Is the CCSD density matrix that of any state? H₂PSH with P–H at 2.4 Å, (6e, 6o)

The model geometry is Cs, with these bond lengths in Å: P–S 2.13; P–H1, P–H2 1.42; S–H3 1.35. Angles: H1–P–S 97°, H3–S–P 95°. Dihedral: H1–P–S–H3 −133°. From there P–H1 and P–H2 are set to 2.4 Å, the pieces moving rigidly. H is the Coulomb Hamiltonian of 6 electrons in the 6 natural orbitals of a ¹A′ CASSCF/cc-pVDZ solution, with 14 inner orbitals (11 a′, 3 a″) kept full. This finite model is defined by its integrals in double precision, and its lower bounds say nothing about the continuum.

Orbitals (Cs labels; main atomic weights):
1 (a′): σ(S–H3); S 3p 55%, H3 1s 41%
2 (a′): σ(P–H); P 3p 52%, H1/H2 1s 46%
3 (a″): σ(P–H); H1/H2 1s 54%, P 3p 42%
4 (a′): σ*(P–H); H1/H2 1s 52%, P 3p 44%
5 (a″): σ*(P–H); P 3p 51%, H1/H2 1s 46%
6 (a′): σ*(S–H3); H3 1s 50%, S 3p 38%

The determinant Φ with occupations |222000⟩ lies at −739.7654 hartree. E is H's lowest singlet eigenvalue, in millihartree (mEh) from there, and −E will be called the correlation energy. Which positivity conditions do the CCSD moments break, and does that take the CCSD energy below E?

Energy bounds are rounded outwards (lower ones down, upper ones up), and the Hartree–Fock, MP2, CCSD and CCSD(T) energies towards E. The bounds' gaps, and the percentages that follow, come from the printed numbers.

⟨H⟩ is linear in the one- and two-electron density matrices (the moments), so its minimum under conditions that every state obeys is a lower bound, here certified in interval arithmetic. The minimizing moments are called the optimum. With annihilators a, occupations n = a†a and their total N, ⟨B†B⟩ ≥ 0 for any linear combination B of monomials aa (D), a†a† (Q) or a†a (G). For aaa (T1) or a†aa (T2), the three-electron terms cancel in ⟨B†B + BB†⟩ ≥ 0. The moments are spin-invariant, and obey the sum rules ⟨X(N − 6)⟩ = ⟨XS_z⟩ = 0 for X = 1 or a†a.

Full CI (95 ¹A′ functions) gives a state Ψ with the leading weights |222000⟩ 0.734, |211110⟩ 0.112, |202200⟩ 0.048, |220020⟩ 0.045, |220200⟩ 0.022, |200220⟩ 0.018. Ψ proves E ≤ −135.526 and is numerically exact, so a lower bound's gap to that is its own slack. MP2, CCSD (iterated from the CISD amplitudes) and CCSD(T) are floating-point values for the same H, on the restricted Hartree–Fock solution that Φ relaxes to. Its HOMO–LUMO gap is 0.38 hartree. In mEh from Φ, it lies at −0.222, MP2 at −70.792, CCSD at −135.270 and CCSD(T) at −135.849.

The CCSD moments are symmetrized matrix elements between its left (Λ) and right states. They obey the sum rules and give its energy, but since the two states differ, squares need not be positive. Like the optima, they are uncertified. In this selection, n with no arrow counts both spins, and S is an orbital's spin.
rounded mean of | Ψ | CCSD | DQG+T1+T2 | DQG
n₁ | 1.977 | 1.977 | 1.977 | 1.977
n₂ | 1.734 | 1.720 | 1.733 | 1.719
n₃ | 1.716 | 1.719 | 1.716 | 1.717
n₄ | 0.291 | 0.289 | 0.290 | 0.292
n₅ | 0.260 | 0.272 | 0.261 | 0.272
n₆ | 0.023 | 0.023 | 0.023 | 0.024
a†₄↑a†₄↓a₂↓a₂↑ | −0.218 | −0.229 | −0.218 | −0.248
a†₅↑a†₅↓a₃↓a₃↑ | −0.212 | −0.223 | −0.213 | −0.247
a†₄↑a†₄↓a₃↓a₃↑ | −0.141 | −0.120 | −0.140 | −0.118
S₄·S₅ | −0.084 | −0.098 | −0.085 | −0.082
S₂·S₅ | −0.008 | −0.017 | −0.008 | −0.010

An eigenvalue is the least value of a condition's mean square over B with coefficients of norm 1. For the CCSD moments:
condition | eigenvalue | its operator B
D | −0.0041 | 0.80 a₅↓a₅↑ − 0.56 a₄↓a₄↑ + 0.15 a₃↓a₃↑ + …
Q | −0.0041 | 0.76 a†₂↑a†₂↓ − 0.61 a†₃↑a†₃↓ + 0.14 a†₄↑a†₄↓ + …
G | −0.0045 | 0.61 a†₂↑a₅↑ + 0.61 a†₂↓a₅↓ + 0.32 a†₃↑a₄↑ + 0.32 a†₃↓a₄↓ − 0.12 a†₄↑a₃↑ + …
T1 | −0.0014 | 0.59 a₅↓a₅↑a₃↑ + 0.54 a₅↑a₄↑a₂↓ − 0.38 a₄↓a₄↑a₃↑ − 0.35 a₅↑a₄↓a₂↑ − 0.20 a₅↓a₄↑a₂↑ + …
T2 | −0.0080 | 0.44 n₅↓a₃↑ + 0.40 n₅↑a₃↑ − 0.31 a†₃↓a₅↓a₅↑ + 0.26 a†₂↓a₅↓a₄↑ + 0.26 n₄↑a₃↑ + …

CCSD violates D, for example on orbitals 3 [σ(P–H)] and 4, 5 [σ*(P–H)]. Take B₁ = a₃↓a₃↑, B₂ = a₄↓a₄↑ and B₃ = a₅↓a₅↑.
rounded mean of | Ψ | CCSD
B₁†B₁ = n₃↑n₃↓ | 0.8011 | 0.7927
B₂†B₂ = n₄↑n₄↓ | 0.0884 | 0.0780
B₃†B₃ = n₅↑n₅↓ | 0.0733 | 0.0691
B₁†B₂ = a†₃↑a†₃↓a₄↓a₄↑ | −0.1414 | −0.1196
B₁†B₃ = a†₃↑a†₃↓a₅↓a₅↑ | −0.2123 | −0.2226
B₂†B₃ = a†₄↑a†₄↓a₅↓a₅↑ | 0.0534 | 0.0596
For B = B₁ − 2B₂ + 5B₃, the last column gives ⟨B†B⟩ = 0.7927 + 4×0.0780 + 25×0.0691 + 4×0.1196 − 10×0.2226 − 20×0.0596 = −0.1074, against 0.3618 in Ψ.

CCSD violates Q, for example on orbitals 2, 3 [σ(P–H)] and 4 [σ*(P–H)]. Take B₁ = a†₄↑a†₄↓, B₂ = a†₃↑a†₃↓ and B₃ = a†₂↑a†₂↓.
rounded mean of | Ψ | CCSD
B₁†B₁ = (1−n₄↑)(1−n₄↓) = 1 − n₄↑ − n₄↓ + n₄↑n₄↓ | 0.7976 | 0.7885
B₂†B₂ = (1−n₃↑)(1−n₃↓) = 1 − n₃↑ − n₃↓ + n₃↑n₃↓ | 0.0855 | 0.0739
B₃†B₃ = (1−n₂↑)(1−n₂↓) = 1 − n₂↑ − n₂↓ + n₂↑n₂↓ | 0.0762 | 0.0731
B₁†B₂ = a₄↓a₄↑a†₃↑a†₃↓ = a†₃↑a†₃↓a₄↓a₄↑ | −0.1414 | −0.1196
B₁†B₃ = a₄↓a₄↑a†₂↑a†₂↓ = a†₂↑a†₂↓a₄↓a₄↑ | −0.2175 | −0.2289
B₂†B₃ = a₃↓a₃↑a†₂↑a†₂↓ = a†₂↑a†₂↓a₃↓a₃↑ | 0.0538 | 0.0597
For B = B₁ − 2B₂ + 4B₃, the last column gives ⟨B†B⟩ = 0.7885 + 4×0.0739 + 16×0.0731 + 4×0.1196 − 8×0.2289 − 16×0.0597 = −0.0543, against 0.3236 in Ψ.

CCSD violates G, for example on orbitals 2, 3 [σ(P–H)] and 4, 5 [σ*(P–H)]. Take B₁ = a†₅↑a₂↓, B₂ = a†₄↑a₃↓ and B₃ = a†₂↑a₅↓.
rounded mean of | Ψ | CCSD
B₁†B₁ = n₂↓(1−n₅↑) = n₂↓ − n₂↓n₅↑ | 0.7904 | 0.7644
B₂†B₂ = n₃↓(1−n₄↑) = n₃↓ − n₃↓n₄↑ | 0.7782 | 0.7596
B₃†B₃ = (1−n₂↑)n₅↓ = n₅↓ − n₂↑n₅↓ | 0.0536 | 0.0402
B₁†B₂ = a†₂↓a₅↑a†₄↑a₃↓ = −a†₂↓a†₄↑a₅↑a₃↓ | −0.0397 | −0.0406
B₁†B₃ = a†₂↓a₅↑a†₂↑a₅↓ = −a†₂↑a†₂↓a₅↓a₅↑ | 0.1056 | 0.1034
B₂†B₃ = a†₃↓a₄↑a†₂↑a₅↓ = −a†₂↑a†₃↓a₅↓a₄↑ | −0.1590 | −0.1530
For B = B₁ − 2B₂ − 9B₃, the last column gives ⟨B†B⟩ = 0.7644 + 4×0.7596 + 81×0.0402 + 4×0.0406 − 18×0.1034 − 36×0.1530 = −0.1478, against 0.7788 in Ψ.

CCSD violates T1, for example on orbitals 2, 3 [σ(P–H)] and 5 [σ*(P–H)]. Take B₁ = a₅↑a₂↓a₂↑ and B₂ = a₅↑a₃↓a₃↑ (braces are anticommutators).
rounded mean of | Ψ | CCSD
{B₁†, B₁} = n₂↑n₂↓n₅↑ + (1−n₂↑)(1−n₂↓)(1−n₅↑) = 1 − n₂↑ − n₂↓ − n₅↑ + n₂↑n₂↓ + n₂↑n₅↑ + n₂↓n₅↑ | 0.0935 | 0.1173
{B₂†, B₂} = n₃↑n₃↓n₅↑ + (1−n₃↑)(1−n₃↓)(1−n₅↑) | 0.0320 | 0.0299
{B₁†, B₂} = [n₅↑ + (1−n₅↑)]a†₂↑a†₂↓a₃↓a₃↑ = a†₂↑a†₂↓a₃↓a₃↑ | 0.0538 | 0.0597
In the last column the cross term's size exceeds the Cauchy–Schwarz limit √(0.1173×0.0299) = 0.0592. For B = B₁ − 2B₂, ⟨B†B + BB†⟩ = 0.1173 + 4×0.0299 − 4×0.0597 = −0.0019, against 0.0063 in Ψ.

CCSD violates T2, for example on orbitals 2, 3 [σ(P–H)] and 4, 5 [σ*(P–H)]. Take B₁ = a†₄↓a₅↑a₃↑ and B₂ = a†₃↓a₃↑a₂↑.
rounded mean of | Ψ | CCSD
{B₁†, B₁} = n₃↑(1−n₄↓)n₅↑ + (1−n₃↑)n₄↓(1−n₅↑) = n₄↓ − n₃↑n₄↓ + n₃↑n₅↑ − n₄↓n₅↑ | 0.0320 | 0.0299
{B₂†, B₂} = n₂↑n₃↑(1−n₃↓) + (1−n₂↑)(1−n₃↑)n₃↓ | 0.0006 | 0.0015
{B₁†, B₂} = −[n₃↑ + (1−n₃↑)]a†₃↓a†₅↑a₄↓a₂↑ = −a†₃↓a†₅↑a₄↓a₂↑ | −0.0038 | −0.0075
In the last column the cross term's size exceeds the Cauchy–Schwarz limit √(0.0299×0.0015) = 0.0067. For B = B₁ + 4B₂, ⟨B†B + BB†⟩ = 0.0299 + 16×0.0015 − 8×0.0075 = −0.0061, against 0.0112 in Ψ.

The lower bounds L are:
conditions | L | gap over −E | seconds
DQ | −214.893 | 59% | 0.04
DQG | −138.260 | 2.0% | 0.07
DQG+T1 | −135.869 | 0.25% | 0.1
DQG+T1+T2 | −135.579 | 0.039% | 0.5
Each comes with an identity ⟨H⟩ − L = a sum of squares, which holds for any moments that obey the sum rules. Split by condition, the certificates found give, in mEh:
certificate | moments | D | Q | G | T1 | T2 | rounding | ⟨H⟩ − L
DQ | Ψ | 47.497 | 31.868 | – | – | – | 0.002 | 79.367
DQ | CCSD | 47.309 | 32.313 | – | – | – | 0.001 | 79.623
DQG | Ψ | 0.408 | 0.224 | 2.101 | – | – | 0.001 | 2.734
DQG | CCSD | 0.151 | 0.253 | 2.584 | – | – | 0.002 | 2.990
DQG+T1 | Ψ | 0.055 | 0.090 | 0.064 | 0.133 | – | 0.001 | 0.343
DQG+T1 | CCSD | −0.105 | −0.138 | 0.436 | 0.405 | – | 0.001 | 0.599
DQG+T1+T2 | Ψ | 0.002 | 0.005 | 0.027 | 0.003 | 0.016 | 0.000 | 0.053
DQG+T1+T2 | CCSD | 0.005 | −0.111 | 0.222 | 0.069 | 0.124 | 0.000 | 0.309

CCSD is at least 0.256 mEh above E (about 0.19% of −E), although no state has its moments. Only DQG+T1+T2 shows that CCSD(T) is below E, and puts it at least 0.270 mEh below (about 0.20% of −E). MP2 is at least 64.734 mEh above E (about 48% of −E).